Model of an ion on its first red and second blue sidebands: second level of a sector

A doublet (σz = ±1, σ₊ = σ₋† = |↑⟩⟨↓|) couples to an untruncated oscillator a. In units of a's quantum,
H = a†a + 2.5σz + 0.6(aσ₊ + a†σ₋) + 0.6(a†²σ₊ + a²σ₋).
Enclose the second-lowest eigenvalue E among the states that H connects to |0,↓⟩ (no quanta).

Bounds are rounded outwards (lower ones down, upper ones up). Gaps and percentage errors come from the printed numbers.

aσ₊ annihilates |0,↓⟩, and a†²σ₊ and a†σ₋ alternately generate |0,↓⟩, |2,↑⟩, |3,↓⟩, |5,↑⟩, |6,↓⟩, …. In this chain d(n) = ⟨n|H|n⟩ and β(n) = ⟨n−1|H|n⟩², counting sites from 0.
|3j,↓⟩: d(2j) = 3j − 2.5, β(2j) = 0.36(3j).
|3j+2,↑⟩: d(2j+1) = (3j+2) + 2.5 = 3j + 4.5, β(2j+1) = 0.36(3j+2)(3j+1).
Thus d = −2.5, 4.5, 0.5, 7.5, 3.5, 10.5, 6.5, 13.5, … and β = 0, 0.72, 1.08, 7.2, 2.16, 20.16, 3.24, 39.6, ….

For any weight q > 0, a link can lower the energy by at most qψ(n)² + (β/q)ψ(n−1)², by a completed square. So H ≥ diag R, with R(n) = d(n) − q(n) − β(n+1)/q(n+1) and q(0) = 0. For the tail, q(2j) = 0.2(3j) and q(2j+1) = 0.9(3j+2) give
R(2j) = 3j − 2.5 − 0.2(3j) − 0.4(3j+1) = 1.2j − 2.9,
R(2j+1) = 3j + 4.5 − 0.9(3j+2) − 1.8 = 0.3j + 0.9.
Beyond site 8, R(n) ≥ R(9) = 2.1 ≥ x = −0.69, so there the pivots of H − x, eliminated inwards by p(n) = d(n) − x − β(n+1)/p(n+1), are at least q(n). From q(9) = 12.6, rounding down:
p(8): 10.19 − 65.52/12.6 → 4.99
p(7): 14.19 − 4.32/4.99 → 13.324
p(6): 7.19 − 39.6/13.324 → 4.217
p(5): 11.19 − 3.24/4.217 → 10.421
p(4): 4.19 − 20.16/10.421 → 2.255
p(3): 8.19 − 2.16/2.255 → 7.232
p(2): 1.19 − 7.2/7.232 → 0.194
p(1): 5.19 − 1.08/0.194 → −0.378
p(0): −1.81 + 0.72/0.378 → 0.094
With one negative pivot, Sylvester's law of inertia allows at most one level below x, so E ≥ −0.69.

Cutting the chain after site 8 can only raise each level (Ritz). At x = −0.688, rounding up:
p(8): 10.188 → 10.188
p(7): 14.188 − 4.32/10.188 → 13.764
p(6): 7.188 − 39.6/13.764 → 4.311
p(5): 11.188 − 3.24/4.311 → 10.437
p(4): 4.188 − 20.16/10.437 → 2.257
p(3): 8.188 − 2.16/2.257 → 7.231
p(2): 1.188 − 7.2/7.231 → 0.193
p(1): 5.188 − 1.08/0.193 → −0.407
p(0): −1.812 + 0.72/0.407 → −0.042
Two are negative, so E < −0.688.

Likewise, with more digits and enough sites to converge, for levels 1 to 3:
level | uncoupled | lower | upper
1 | −2.5 | −2.6083 | −2.6082
2 | 0.5 | −0.6890 | −0.6889
3 | 3.5 | 0.8930 | 0.8931
Levels 2 and 3 stay at least 1.58 apart.

Levels 1 to 3 have the mean spacing D ≈ 1.75. Each row is a separate certificate, whose pivots keep more digits than the worked ones.
last site kept | lower (pivots) | upper (chain cut there) | gap/D | time
1 | −1.70 (tail) | 4.61 | 3.6 | 4 ms
2 | −1.27 | 0.27 | 0.88 | 3 ms
4 | −0.76 | −0.64 | 0.069 | 3 ms
7 | −0.68942 | −0.68876 | 3.8e-4 | 3 ms
9 | −0.688995 | −0.688977 | 1.0e-5 | 4 ms
12 | −0.688982637 | −0.688982571 | 3.8e-8 | 4 ms
(tail): set by the least R further out.

The uncertified eigenvector's largest weights are 79.9% on |3,↓⟩, 11.0% on |5,↑⟩ and 4.7% on |6,↓⟩, with ⟨a†a⟩ ≈ 3.37 and ⟨σz⟩ ≈ −0.707. Second-order perturbation theory about site 2 gives 0.5 − 1.08/4 − 7.2/7 ≈ −0.799, which is too low by 6.3% of D.